Ising network of six spins with a mode that reaches two spins

With Pauli matrices X, Y, Z, and no cut-off on the quanta, whose energy is the unit,
H = h + a†a + gV(a + a†), g = 0.6,
h = X₁ + X₂ + X₃ + X₄ + X₅ + X₆ + 0.5(Z₁Z₂ + Z₁Z₄ + Z₂Z₃ + Z₂Z₄ + Z₂Z₅ + Z₃Z₄ + Z₃Z₅ + Z₃Z₆ + Z₄Z₅ + Z₅Z₆),
V = Z₁ + Z₆.
Enclose the lowest energy E.

Bounds are rounded outwards (lower ones down, upper ones up). Gaps come from the printed numbers.

h has the lowest level −6.4656. With |A|² = A†A, dropping |a + gV|² leaves h − 0.36V² ≥ −7.264, where
V² = 2 + 2Z₁Z₆.
The bound ignores the commutators
C = [h, V] = −2i(Y₁ + Y₆),
D = [V, C] = −4(X₁ + X₆),
C†C = 8 + 8Y₁Y₆.

Eigenstates have ⟨[H, Va]⟩ = ⟨(C − V)a − gV²⟩ = 0. Adding cg times this and its adjoint turns the square into |a + g(1 − c)V − gcC|², and leaves h − g²[(1 + c²)V² − c(1 − c)D + c²C†C]. Its lowest level, a lower bound on E for any c, is at least −6.997 at c = 0.15, −6.963 at 0.2, −6.958 at 0.25, −6.980 at 0.3 and −7.115 at 0.4 (near the best of eleven values tried, 20 ms in all). For c = 0.25 the operator is
h − 0.3825V² + 0.0675D − 0.0225C†C = −0.945 + 0.73(X₁ + X₆) + X₂ + X₃ + X₄ + X₅ + 0.5(Z₁Z₂ + Z₁Z₄ + Z₂Z₃ + Z₂Z₄ + Z₂Z₅ + Z₃Z₄ + Z₃Z₅ + Z₃Z₆ + Z₄Z₅ + Z₅Z₆) − 0.18Y₁Y₆ − 0.765Z₁Z₆.

The adiabatic bound works with the coordinate q = (a + a†)/2 instead. The zero-point energy of an oscillator of frequency κ gives a†a ≥ (1 − κ²)q² − (1 − κ)/2, and what is left can be minimized at each q. The lowest level of h + 1.2qV is concave in q, so it lies above its chords, and its slope is at most 2.4 in size. At q = 0, ±0.2, …, ±1.4 it is at least −6.466, −6.518, −6.668, −6.902, −7.201, −7.547, −7.926, −8.329. With κ = 0.3 the worst piece is −5.817 − 1.73q + 0.91q² − 0.35, at q ≈ 0.951, so E ≥ −6.990. A finer and wider grid gives −6.986 at κ = 0.25, and a coherent state at q = 0.85 gives E ≤ −6.560.

Ritz gives −6.681 with 1 quantum, −6.754 with 2, −6.7945 with 4 and −6.7983823 with 8. From below, E ≥ x if every 64×64 pivot Fₙ = h + n − x − (n + 1)g²VFₙ₊₁⁻¹V is positive, where a completed square shows Fₙ ≥ n/2 for large n. With that and Ritz at 19 quanta, E is in [−6.7983868, −6.7983867] (80 ms). Relative to the shift from h's level (≈ 0.333) the gaps are 140% (square), 48% (commutator) and 56% (adiabatic).

uncertified means | h | V² | D | C†C
lowest level at c = 0 | −6.33 | 2.59 | 7.32 | 5.59
at c = 0.25 | −6.31 | 2.64 | 7.18 | 5.47
Ritz state, with ⟨a†a⟩ ≈ 0.36 | −6.10 | 2.55 | 6.34 | 7.86

As g varies, with the lower bounds on the left:
g | square | commutator (c) | adiabatic (κ) | E | coherent state
0.15 | −6.508 | −6.489 (0.2) | −6.489 (0.96) | [−6.480, −6.479] | −6.465
0.3 | −6.639 | −6.564 (0.2) | −6.556 (0.82) | [−6.525, −6.524] | −6.465
0.45 | −6.881 | −6.708 (0.25) | −6.692 (0.6) | [−6.616, −6.615] | −6.465
0.6 | −7.264 | −6.958 (0.25) | −6.986 (0.25) | [−6.799, −6.798] | −6.560
0.9 | −8.592 | −8.142 (0.15) | −8.450 (0.1) | [−8.001, −8.000] | −7.969
1.2 | −10.786 | −10.470 (0.1) | −10.848 (0.05) | [−10.367, −10.366] | −10.357